Certified bond orders and charges of sesquifulvalene in the Pariser–Parr–Pople model

The molecule is C₁₂H₁₀, with the SMILES C1=CC=CC(=C2C=CC=C2)C=C1. Its 12 carbons, numbered in that order, have one π orbital each, and the 13 bonds are 1–2–…–10, 11–12, 1–12, 5–11 and 6–10. The Hamiltonian is H = −Σ tᵢⱼhᵢⱼ + U Σ nᵢ↑nᵢ↓ + Σ Vᵢⱼ(nᵢ − 1)(nⱼ − 1), where hᵢⱼ = Σσ (c†ᵢσ cⱼσ + h.c.) hops along a bond. The hopping tᵢⱼ is 2.6 eV on 1–2, 3–4, 5–6, 7–8, 9–10 and 11–12, and 2.2 eV on the other bonds, with U = 8 eV. The geometry is idealized as flat, with bonds of 1.4 Å, regular rings and radial bonds from the rings; 4–5–6–7 is trans. The last sum has each pair of atoms once. At r Å apart, Vᵢⱼ is the screened form U/(2√(1 + 0.6117r²)) rounded to 0.01 eV, which at the shortest distances gives 2.70 eV at 1.40 Å, 1.97 eV at 2.265 Å and 1.90 eV at 2.37 Å.

Consider the lowest state of this finite lattice model with 12 π electrons and total spin S = Sᶻ = 0, or the equal mixture if there are several. We bound its expectation values of 12 local operators X, such as h₇₈, n₇, n₄↑n₄↓ and S₇·S₈. A bond's order is ⟨hᵢⱼ⟩/2.

Bounds are rounded outwards (lower ones down, upper ones up, after a tiny safety margin that can shift even round values). Ratios and percentages come from the printed numbers.

The Hückel levels are −5.414, −4.512, −3.211, −3.062, −1.723, −1.252, 1.044, 1.323, 3.438, 3.923, 4.340 and 5.108 eV, so 12 free electrons close a shell below a gap of 2.296 eV. Atom by atom, the frontier orbitals are (0.27, 0.27, −0.17, −0.31, 0.02, 0.53, 0.14, −0.38, −0.38, 0.14, −0.31, −0.17) at −1.252 eV and (0.25, 0.25, −0.42, −0.05, 0.51, −0.13, −0.27, 0.22, 0.22, −0.27, −0.05, −0.42) at 1.044 eV. A Lanczos vector of spin 0 over 853,776 determinants shows that the lowest singlet has ⟨H⟩ ≤ −24.2672 eV, against −21.5764 eV for the best determinant found, a correlation energy of 2.6908 eV. So that singlet's ⟨X⟩ lies between the least and greatest values over all moments that obey its ceiling on ⟨H⟩, make ⟨A†B⟩ a positive semidefinite matrix, and have ⟨A†Z⟩ = 0 for Z = Σnᵢ − 12 and the total Sᶻ and S⁺. They are also invariant under spin rotations and the symmetry (1↔2, 3↔12, 4↔11, 7↔10, 8↔9). A and B run over 1, cᵢσ, nᵢ, nᵢ↑nᵢ↓, cᵢ↑cᵢ↓ and the spins Sᵢ and the families below, together with adjoints, spin-rotated images and i ↔ j.

level | added | moments | ⟨H⟩ ≥ | room under the ceiling | room/correlation energy | seconds for all X
1 | nᵢ↓cᵢ↑ on the 12 atoms | 364 | −27.2486 | 2.9814 | 111% | 3.4
2 | c†ᵢσ cⱼσ′ and cᵢσ cⱼσ′ on the 13 bonds | 857 | −26.2507 | 1.9835 | 74% | 17
3 | Sᶻᵢcⱼ↑ + S⁻ᵢcⱼ↓ on the 13 bonds; nᵢcⱼ↑ on the 13 bonds | 1890 | −25.0877 | 0.8205 | 30% | 110
4 | stationarity conditions, ⟨[H, A†B]⟩ = 0, true of any eigenstate, for A and B of the form cᵢ↑ or nᵢ↓cᵢ↑ | 2013 | −25.0877 | 0.8205 | 30% | 140

Each end of each interval on ⟨X⟩ has its own verified certificate.

X | free electrons | level 1 | level 2 | level 3 | level 4 | symmetry-averaged trial state
h₁₂ | 1.517 | [−0.30, 2.01] | [0.15, 1.98] | [0.688, 1.890] | [0.688, 1.890] | 1.549
h₁,₁₂ | 1.034 | [−0.17, 1.85] | [0.07, 1.72] | [0.315, 1.439] | [0.315, 1.439] | 0.757
h₃₄ | 1.527 | [0.28, 1.96] | [0.54, 1.90] | [0.912, 1.802] | [0.912, 1.802] | 1.557
h₆₇ | 0.992 | [−0.16, 1.41] | [0.10, 1.36] | [0.318, 1.203] | [0.332, 1.199] | 0.703
h₇₈ | 1.531 | [0.21, 1.99] | [0.45, 1.93] | [0.853, 1.836] | [0.853, 1.836] | 1.577
h₇₈ − h₆₇ | 0.539 | [−1.05, 1.96] | [−0.74, 1.69] | [−0.226, 1.412] | [−0.223, 1.401] | 0.874
n₅ | 0.854 | [0.25, 1.69] | [0.39, 1.55] | [0.582, 1.334] | [0.744, 1.164] | 0.951
n₇ | 1.111 | [0.53, 1.53] | [0.63, 1.43] | [0.797, 1.299] | [0.903, 1.177] | 1.048
n₄↑n₄↓ | 0.220 | [−0.01, 0.54] | [0.00, 0.44] | [0.030, 0.309] | [0.057, 0.253] | 0.149
n₆↑n₆↓ | 0.334 | [−0.01, 0.77] | [−0.01, 0.64] | [0.020, 0.469] | [0.047, 0.390] | 0.194
S₆·S₇ | −0.092 | [−0.71, 0.71] | [−0.53, 0.19] | [−0.352, 0.069] | [−0.352, 0.067] | −0.072
S₇·S₈ | −0.220 | [−0.71, 0.71] | [−0.64, 0.05] | [−0.562, −0.111] | [−0.562, −0.111] | −0.406

No level proves that bond 7–8 has a higher order than 6–7, that the interaction lowers ⟨n₄↑n₄↓⟩, that the interaction lowers ⟨S₇·S₈⟩, that atom 7 has a negative π charge or that atom 5 has a positive π charge, as in the trial state. Subtracting level 4's intervals of h₇₈ and h₆₇ would give [−0.346, 1.504], 1.14 times as wide as bounding the difference itself. Stationarity narrows the intervals by 0% for S₇·S₈ up to 45% for n₇.

A worse trial state raises the ceiling. At level 3 the interval for h₆₇ then grows like this:

ceiling raised by | room | interval | width/√room
0 | 0.8205 | [0.318, 1.203] | 0.98
0.8 | 1.6205 | [0.094, 1.309] | 0.95
2 | 2.8205 | [−0.170, 1.386] | 0.93
10 | 10.8205 | [−1.160, 1.415] | 0.78

From the first row to the third, the width goes as the room to the power 0.46, near the ½ expected if the least energy at fixed ⟨X⟩ is quadratic in ⟨X⟩.